Temple and Lehmann bounds for the tanh-regularized Coulomb potential in the g wave

In the continuum in three dimensions, H = −½∇² + V(r) in atomic units, with V(r) = −tanh(2r)/r. Bound the lowest level E with ℓ = 4, using N-term polynomials in r times r⁵ e^(−0.2r) or in r² times r⁵ e^(−0.0035r²) as reduced radial functions. Errors are relative to the binding energy.

Bounds are rounded outwards (lower ones down, upper ones up), and Temple's parameter ρ is rounded down. Errors and the gap come from the printed numbers; errors marked "under" are worst cases, rounded up.

Temple's bound, E ≥ ⟨H⟩ − σ²/(ρ − ⟨H⟩) with σ² = ⟨H²⟩ − ⟨H⟩², follows from (H − E)(H − ρ) ≥ 0. It needs a ρ above ⟨H⟩ and no higher than the rest of this sector's spectrum. Interval arithmetic shows V ≥ −1/r. That Coulomb potential, a constant plus ½[−b/r] with b = 2, adds ½[−b²/(2n + 10)²] to that constant for n nodes. It therefore has its second level at ½[−(2/12)²] ≈ −0.013889, so take ρ = −0.0139. For reference, node counting gives −0.0200000001 < E < −0.0199999999. The tables give the N-term Ritz upper bound, that state's variance and Temple bound, and Lehmann's lower bound. Brackets give errors from the middle of the node count's interval.

For u = r⁵ e^(−0.2r), Hu/u = 1/r − 0.02 − tanh(2r)/r. ⟨1/r⟩ = 1/25 = 0.04 and ⟨tanh(2r)/r⟩ ≈ 0.039999999997, so ⟨H⟩ ≈ −0.019999999997. The square is 1/r² − 0.04/r + 0.0004 − 2 tanh(2r)/r² + 0.04 tanh(2r)/r + tanh²(2r)/r², so ⟨H²⟩ ≈ 0.0017777778 − 0.0016000000 + 0.0004000000 − 0.0035555556 + 0.0016000000 + 0.0017777778 ≈ 0.0004000000 and σ² ≈ 8.470×10⁻¹⁵, from unrounded values. Temple subtracts (8.470×10⁻¹⁵)/0.006100 ≈ 1.389×10⁻¹².
With u normalized and ru added, the matrices of 1, H and H² are S ≈ [[1, 27.5], [27.5, 825]], H ≈ [[−0.02, −0.55], [−0.55, −16]] and G ≈ [[0.0004, 0.011], [0.011, 0.314444]]. From the unrounded entries, Ritz's equation is λ² + 0.032727272696λ + 0.00025454545394 ≈ 0. Lehmann's bound, the best Temple bound in the span, is the root below ρ of det(G − ρH − λ(H − ρS)), here λ² + 0.02270456116λ + 0.00005409122329 ≈ 0.
N | Ritz | its σ² | its Temple bound | Lehmann
1 | −0.01999999999 (under 6×10⁻⁷%) | 8.47×10⁻¹⁵ | −0.02000000000 (under 5×10⁻⁷%) | −0.02000000000 (under 5×10⁻⁷%)
2 | −0.01999999999 (under 6×10⁻⁷%) | 8.47×10⁻¹⁵ | −0.02000000000 (under 5×10⁻⁷%) | −0.02000000000 (under 5×10⁻⁷%)
3 | −0.01999999999 (under 6×10⁻⁷%) | 8.47×10⁻¹⁵ | −0.02000000000 (under 5×10⁻⁷%) | −0.02000000000 (under 5×10⁻⁷%)
At N = 3, the Ritz state's innermost 1% of probability carries over 99% of σ², and its outermost 1% carries under 1%.

For u = r⁵ e^(−0.0035r²), Hu/u = 0.0385 − 0.0000245r² − tanh(2r)/r. ⟨r²⟩ = 5500/7 ≈ 785.714 and ⟨tanh(2r)/r⟩ ≈ 0.0383622, so ⟨H⟩ ≈ −0.0191122. The square is 0.00148225 − 0.0000018865r² + 0.00000000060025r⁴ − 0.077 tanh(2r)/r + 0.000049r tanh(2r) + tanh²(2r)/r², so ⟨H²⟩ ≈ 0.001482250 − 0.001482250 + 0.000437938 − 0.002953889 + 0.001342677 + 0.001555556 ≈ 0.00038228 and σ² ≈ 0.00001700. Temple subtracts 0.00001700/0.005212 ≈ 0.003262.
Adding r²u gives S ≈ [[1, 785.714], [785.714, 729592]], H ≈ [[−0.0191122, −15.0266], [−15.0266, −12978.1]] and G ≈ [[0.000382281, 0.298276], [0.298276, 249.789]]. From the unrounded entries, Ritz's equation is λ² + 0.0294807λ + 0.000198163 ≈ 0. Lehmann's is λ² + 0.0201008λ − 0.0000479852 ≈ 0.
N | Ritz | its σ² | its Temple bound | Lehmann
1 | −0.01911 (4.5%) | 0.0000170 | −0.0224 (12%) | −0.0224 (12%)
2 | −0.01911 (4.5%) | 0.0000170 | −0.0224 (12%) | −0.0223 (12%)
3 | −0.01978 (1.1%) | 8.18×10⁻⁶ | −0.0212 (6.0%) | −0.02073 (3.7%)
4 | −0.01979 (1.1%) | 7.98×10⁻⁶ | −0.0212 (6.0%) | −0.02072 (3.6%)
6 | −0.0199325 (0.34%) | 4.39×10⁻⁶ | −0.02067 (3.4%) | −0.02033 (1.7%)
8 | −0.019972 (0.14%) | 2.59×10⁻⁶ | −0.02040 (2.0%) | −0.02016 (0.80%)
At N = 8 (2.0 s), the Ritz state's innermost 1% of probability carries 62% of σ², and its outermost 1% carries 4%.

With ρ = −0.0139, the tables give at best −0.02000000000 ≤ E ≤ −0.01999999999, a gap of 5.0×10⁻⁸%.